Levels of a shifted logarithmic potential in two dimensions, bounded by its classical partition function

In the continuum in two dimensions, H = −∇² + V(r) (ħ = 1, mass ½), with V(r) = 10 ln(1 + r). Bound the lowest level E for |m| = 0, 1, 2, 5, 6, 7 and 10, from integrals of the Boltzmann factor e^(−tV). Errors, in brackets, are relative to the kinetic energy.

Bounds are rounded outwards (lower ones down, upper ones up). Errors come from the printed numbers, unless stated otherwise.

Dividing out r^|m| makes each of these levels a ground state in D = 2 + 2|m| dimensions. There the classical partition function is Z = cJ/t^(D/2), with J = ∫r^(D−1) e^(−tV) dr and c = 2^(1−D)/Γ(D/2). Golden–Thompson gives e^(−tE) ≤ Z for every t (Symanzik's bound). One can instead bound the kinetic energy by the density's entropy (log-Sobolev), and then use Gibbs' variational principle. That raises the bound to E ≥ (D ln(e/2) − ln Z)/t, which is exact for an oscillator. For comparison, Hardy's inequality gives E ≥ min[V + 0.25(D − 2)²/r²]. From above, ψ = e^(−tV/2) has the energy ⟨V⟩ + 0.25t²⟨V′²⟩, where V′ = 10/(1 + r). Integrals are enclosed in interval arithmetic, and errors are measured from the middle of a validated node count's interval.

For m = 0, D = 2, c = 1/2 and 6.615 < E < 6.616, with a kinetic energy near 1.83.
- Symanzik, at t = 0.67: J ≈ 0.03733 and ln Z ≈ −3.581, so E ≥ 5.34 (70%).
- Log-Sobolev, at t = 0.59: J ≈ 0.05233, so tE is at least about 0.614 + 3.116, and E ≥ 6.32 (16%). Numerically, Gibbs' step causes 85% of the unrounded error.
- The trial state, at t = 0.51: ⟨V⟩ ≈ 5.665 and ⟨V′²⟩ ≈ 40.855, so E ≤ 8.33 (94%).

The log-Sobolev bound in the other sectors:
|m| | c | t | J | ln Z | lower
1 | 1/8 | 0.82 | 0.006154 | −6.773 | 9.75 (13%)
2 | 1/64 | 1 | 0.001984 | −10.382 | 12.22 (12%)
5 | 1/245760 | 1.7 | 0.00004579 | −25.587 | 17.21 (8.9%)
6 | 1/5898240 | 1.9 | 0.00002334 | −30.748 | 18.44 (8.2%)
7 | 1/165150720 | 2.1 | 0.00001290 | −36.116 | 19.53 (7.7%)
10 | 1/7610145177600 | 2.7 | 3.040×10⁻⁶ | −53.290 | 22.23 (6.6%)

The other two lower bounds, the trial state's upper bound, and the true level with its uncertified kinetic energy:
|m| | Hardy | Symanzik | trial state | E between | ⟨T⟩
1 | 7.34 (107%) | 8.33 (68%) | 11.92 (71%) | 10.089 and 10.090 | 2.58
2 | 10.66 (63%) | 10.53 (67%) | 14.47 (63%) | 12.573 and 12.574 | 3.03
5 | 16.50 (28%) | 15.08 (66%) | 19.56 (54%) | 17.540 and 17.541 | 3.72
6 | 17.85 (23%) | 16.22 (66%) | 20.80 (53%) | 18.755 and 18.756 | 3.86
7 | 19.03 (20%) | 17.23 (66%) | 21.91 (52%) | 19.836 and 19.837 | 3.96
10 | 21.91 (14%) | 19.77 (65%) | 24.65 (51%) | 22.508 and 22.509 | 4.19

Hardy beats Symanzik for |m| = 2, 5, 6, 7 and 10, but never beats log-Sobolev here.